Temple's bound by hand for the lowest S level of charges −3, −1, +12 with masses 8, 1, 20

Particles 1, 2 and 3 have charges −3, −1, +12 and masses 8, 1, 20, and move in continuous space. With ħ = 1,
H = p₁²/16 + p₂²/2 + p₃²/40 − 36/r₁ − 12/r₂ + 3/r₁₂,
where r₁ and r₂ are measured from particle 3 and p₃ = −p₁ − p₂.
The S sector has L = 0 and even parity. Its continuum starts at E∞ = −3702.85714285…, the 1s energy of the pair (1, 3), whose reduced mass is 40/7. Enclose its lowest level E₁ with a single exponential, relative to the binding energy B = E∞ − E₁.

Bounds are rounded outwards (lower ones down, upper ones up). Gaps and the final percentages come from the printed numbers.

Removing the recoil. Particle 3's kinetic energy and a share of particle 1's attraction form a hydrogenic problem, so p₃²/40 − 10.3/r₁ ≥ −20 × 10.3²/2. That leaves an atom with a fixed centre:
H ≥ H′ = p₁²/16 + p₂²/2 − 25.7/r₁ − 12/r₂ + 3/r₁₂ − 1060.9

The next level. Removing the positive term 3/r₁₂ lowers the first levels to −3774.86 (1s1s), −3720.86 (1s2s) and −3710.86 (1s3s). On 1s1s and 1s2s, r₁₂ has the matrix D ≈ [0.1253, −0.04650; −0.04650, 0.5001], and by Cauchy–Schwarz 1/r₁₂ is at least the operator that is D⁻¹ on them and 0 elsewhere (Bazley's projection). Adding 3D⁻¹ to their energies gives [−3750.06, 2.31; 2.31, −3714.65], with eigenvalues −3750.21 and −3714.50. 1s3s and the higher states stay put, so, rounding down, E₂ ≥ −3714.5. With no level in between, (H − E₁)(H + 3714.5) ≥ 0, which is Temple's E₁ ≥ ⟨H⟩ − σ²/(−3714.5 − ⟨H⟩) for a state with ⟨H⟩ < −3714.5 and variance σ².

An uncorrelated function. Take φ = exp(−205.5r₁ − 3r₂), with θᵢ the angle at particle i:
Hφ/φ ≈ −3699.872 − 0.0375/r₁ − 8.85/r₂ + 3/r₁₂ − 30.825 cos θ₃.
Here ⟨1/r₁⟩ = 205.5, ⟨1/r₂⟩ = 3, ⟨1/r₁₂⟩ ≈ 2.999 and ⟨cos θ₃⟩ = 0, so ⟨H⟩ ≈ −3699.872 − 7.706 − 26.550 + 8.997 = −3725.131, which rounds up to −3725.13. Also ⟨1/r₁₂²⟩ ≈ 17.95, ⟨1/r₁²⟩ = 84460.5, ⟨1/(r₁r₁₂)⟩ ≈ 616.4, ⟨1/r₂²⟩ = 18, ⟨1/(r₂r₁₂)⟩ ≈ 17.61, ⟨cos² θ₃⟩ = 1/3 and ⟨cos θ₃/r₁₂⟩ ≈ 0.04193. The covariances of 1/r₁, 1/r₂, 1/r₁₂ and cos θ₃ are
[42200, 0, 0.106, 0; 0, 9.00, 8.61, 0; 0.106, 8.61, 8.96, 0.0419; 0, 0, 0.0419, 0.333].
Weighted by the coefficients in Hφ/φ, the diagonal gives 59 + 705 + 81 + 316 and the cross terms −465, so σ² ≈ 696. Subtracting 696/10.63 gives −3790.7 ≤ E₁ ≤ −3725.13.

A correlated function. Take φ = exp(−205.5r₁ − 2.5r₂ − 0.95r₁₂):
Hφ/φ ≈ −3698.9358 − 0.0375/r₁ − 9.375/r₂ + 4.06875/r₁₂ − 24.4031 cos θ₁ − 2.375 cos θ₂ − 25.6875 cos θ₃.
Here ⟨1/r₁⟩ ≈ 205.512, ⟨1/r₂⟩ ≈ 3.44949, ⟨1/r₁₂⟩ ≈ 3.44865, ⟨cos θ₁⟩ ≈ 0.0121589, ⟨cos θ₂⟩ ≈ 0.999459 and ⟨cos θ₃⟩ ≈ 0.00462037, so ⟨H⟩ ≈ −3698.9358 − 7.7067 − 32.3390 + 14.0317 − 0.2967 − 2.3737 − 0.1187 = −3727.7389, which rounds up to −3727.73. The covariances of 1/r₁, 1/r₂, 1/r₁₂, cos θ₁, cos θ₂ and cos θ₃ are
[42230, 0.05234, 0.1377, −0.8326, 0.05510, −0.3164; 0.05234, 11.88, 11.32, 0.05510, −0.009311, −4.304e-5; 0.1377, 11.32, 11.85, −1.129e-4, −0.009280, 0.05510; −0.8326, 0.05510, −1.129e-4, 0.3333, −4.516e-5, −0.3330; 0.05510, −0.009311, −0.009280, −4.516e-5, 3.339e-5, −4.531e-5; −0.3164, −4.304e-5, 0.05510, −0.3330, −4.531e-5, 0.3333].
Weighted by the coefficients in Hφ/φ, the diagonal gives 59.4 + 1044.1 + 196.2 + 198.5 + 0.0002 + 219.9 and the cross terms −1269.8, so σ² ≈ 448. Subtracting 448/13.23 gives −3761.6 ≤ E₁ ≤ −3727.73.

For scale, a separate calculation with 111 Hylleraas terms gives −3741.9998 ≤ E₁ ≤ −3741.9970, whose upper end gives B ≈ 39.1. These are several choices of exp(−αr₁ − βr₂ + γr₁₂), some tuned on a coarse grid:
choice | α, β, γ | E₁ ≤ | σ² | E₁ ≥ | gap/B
hydrogenic | 205.7142…, 80/7, 0 | −3737.3 | 5350 | −3972 | 6.0
tuned for ⟨H⟩ at γ = 0 | 205.5, 8.5, 0 | −3741.5 | 2573.5 | −3836.9 | 2.4
tuned for Temple at γ = 0 | 205.5, 3, 0 | −3725.13 | 696 | −3790.7 | 1.7
tuned for ⟨H⟩ | 205.5, 7, −1.75 | −3741.9 | 576 | −3763.0 | 0.54
tuned for Temple | 205.5, 2.5, −0.95 | −3727.73 | 448 | −3761.6 | 0.87
exact cusps | 205.7142…, 80/7, 8/3 | −3739.73 | 11500 | −4196 | 12

One more term, ψ = (1 + t f) exp(−205.5r₁ − 2.5r₂ − 0.95r₁₂), with t chosen for the lower bound:
f | t | E₁ ≤ | σ² | E₁ ≥ | gap/B
(r₁ − r₂)² | 0.2 | −3726.8 | 383 | −3758.0 | 0.80
r₁r₂ | −0.36 | −3727.7 | 405 | −3758.4 | 0.79
r₁ | −0.21 | −3727.74 | 391 | −3757.3 | 0.76
The table leaves out f = r₁₂, r₁₂², r₁r₂ cos θ₃, r₂, r₂² and (r₁₂ − r₂), each of which removes under 3% of the lower bound's error. For f = r₁, in Lehmann's form, E₁ ≥ −3714.5 + ‖(H + 3714.5)ψ‖²/⟨ψ|H + 3714.5|ψ⟩ ≈ −3714.5 − (623.5 + 552.1t + 1292t²)/(13.24 + 0.1578t − 0.08681t²), which at t = −0.21 is at least −3757.3.

Measured from −3741.9970, that function's upper bound is 36% of B higher and its lower bound 39% lower, against 84% without repulsion. Bazley's small matrix itself gives E₁ ≥ −3750.3, which is 21% lower, and so beats every Temple bound from these one- and two-term functions.